Pair binding on a seven-site cluster with 18 bonds in the repulsive Hubbard model, over a range of U

The seven sites have one orbital each, and the 18 bonds are 1–2–…–7, 1–3, 1–4, 1–5, 1–6, 1–7, 2–5, 2–6, 3–5, 3–6, 3–7, 4–7 and 5–7. The Hamiltonian is H = −t Σ hᵢⱼ + U Σ nᵢ↑nᵢ↓, where hᵢⱼ = Σσ (c†ᵢσ cⱼσ + h.c.) hops along a bond. Here t = 1, so energies are in units of t.

E(N) is the lowest energy of this finite model with N electrons, and Δ = E(6) + E(4) − 2E(5) is negative when a pair binds. What is its sign throughout 3 ≤ U ≤ 8?

Lower bounds are rounded down, intervals where Δ's sign is proved are rounded inwards, and those that contain a change of sign outwards. Percentages come from the printed intervals.

The one-electron levels are −5.243, −0.618, 0.418, 1 (twice), 1.618 and 1.825, so five free electrons leave an open shell, with one in the orbital at 0.418. Values on a grid prove nothing in between, but each E is a minimum of functions linear in U, and so is concave. It therefore lies above the chord through any two lower bounds, between their points, and below the straight line ⟨H(U)⟩ of any one trial state, whose slope is that state's number of doubly occupied sites. The lower bounds below come from verified Cholesky factorizations (the numbers of multiplets are 441 for N = 4, 735 for N = 5 and 1225 for N = 6; 3.6 s in all), and the lines from the lowest state at each point, rounded upwards.

U | E(4) ≥ | line above E(4) | E(5) ≥ | line above E(5) | E(6) ≥ | line above E(6)
3 | −10.2763 | −11.2871 + 0.337U | −8.9581 | −10.666 + 0.5694U | −7.5339 | −9.485 + 0.6504U
3.6 | −10.0862 | −11.1584 + 0.2979U | −8.6388 | −10.4266 + 0.4967U | −7.1707 | −9.197 + 0.563U
3.75 | −10.0422 | −11.1263 + 0.2892U | −8.5655 | −10.3653 + 0.48U | −7.0877 | −9.1251 + 0.5434U
4 | −9.9716 | −11.0731 + 0.2754U | −8.4489 | −10.2627 + 0.4535U | −6.9558 | −9.0064 + 0.5127U
4.5 | −9.8402 | −10.9684 + 0.2508U | −8.2570 | −9.7735 + 0.3371U | −6.7134 | −8.7754 + 0.4583U
5 | −9.7204 | −10.8666 + 0.2293U | −8.0960 | −9.6351 + 0.3079U | −6.4962 | −8.555 + 0.4118U
5.5 | −9.6105 | −10.7682 + 0.2106U | −7.9486 | −9.4998 + 0.2821U | −6.3005 | −8.3464 + 0.3721U
6 | −9.5095 | −10.6733 + 0.194U | −7.8135 | −9.3681 + 0.2592U | −6.1233 | −8.1493 + 0.3377U
7 | −9.3298 | −10.4943 + 0.1664U | −7.5744 | −9.1174 + 0.2205U | −5.8147 | −7.7877 + 0.2819U
8 | −9.1749 | −10.3293 + 0.1444U | −7.3701 | −8.8848 + 0.1894U | −5.5554 | −7.4646 + 0.2387U

The lines above E(5) from U = 3 and 3.6 meet at U ≈ 3.293, at a height of −8.7910. The rival chord, under the mean of E(4) and E(6), is at −8.7700 there and clears both ends too, so Δ > 0 on that whole interval. Between U = 8 and 7, the chord under the mean of E(4) and E(6) minus the line −8.8848 + 0.1894U above E(5) goes from 0.00445 to −0.01325, which gives Δ > 0 from 8 down to 7.75. Between U = 6 and 7, the chord under E(5) minus the line −9.4113 + 0.26585U above the mean of E(4) and E(6) goes from 0.0027 to −0.02405, which gives Δ < 0 from 6 up to 6.10. The points were chosen one at a time, each near the middle of a stretch that was still open, skipping any where Δ is numerically near 0 at both ends. Using every interval's chords and the lines from its two ends, they decide this much:

point added | proved | share of the range left open
3 and 8 | Δ > 0 on (3, 3.2) and (7.97, 8) | 95%
6 | Δ > 0 on (3, 3.25) and (7.88, 8); Δ < 0 on (5.98, 6.06) | 91%
4 | Δ > 0 on (3, 3.41) and (7.88, 8); Δ < 0 on (3.88, 4.19) and (5.95, 6.06) | 81%
7 | Δ > 0 on (3, 3.41), (6.94, 7.12) and (7.75, 8); Δ < 0 on (3.88, 4.19) and (5.95, 6.1) | 74%
5 | Δ > 0 on (3, 3.41), (6.94, 7.12) and (7.75, 8); Δ < 0 on (3.88, 4.35), (4.63, 5.31) and (5.84, 6.1) | 55%
5.5 | Δ > 0 on (3, 3.41), (6.94, 7.12) and (7.75, 8); Δ < 0 on (3.88, 4.35) and (4.63, 6.1) | 44%
3.6 | Δ > 0 on (3, 3.71), (6.94, 7.12) and (7.75, 8); Δ < 0 on (3.82, 4.35) and (4.63, 6.1) | 37%
4.5 | Δ > 0 on (3, 3.71), (6.94, 7.12) and (7.75, 8); Δ < 0 on (3.82, 6.1) | 32%
3.75 | Δ > 0 on (3, 3.75), (6.94, 7.12) and (7.75, 8); Δ < 0 on (3.77, 6.1) | 30%

Δ changes sign somewhere in 3.75 ≤ U ≤ 3.77. Δ changes sign somewhere in 6.10 ≤ U ≤ 6.94. Repulsion alone thus binds a pair here: at U = 4.5, two copies of the cluster gain at least 0.0388 (in units of t) by holding 4 and 6 electrons instead of 5 each.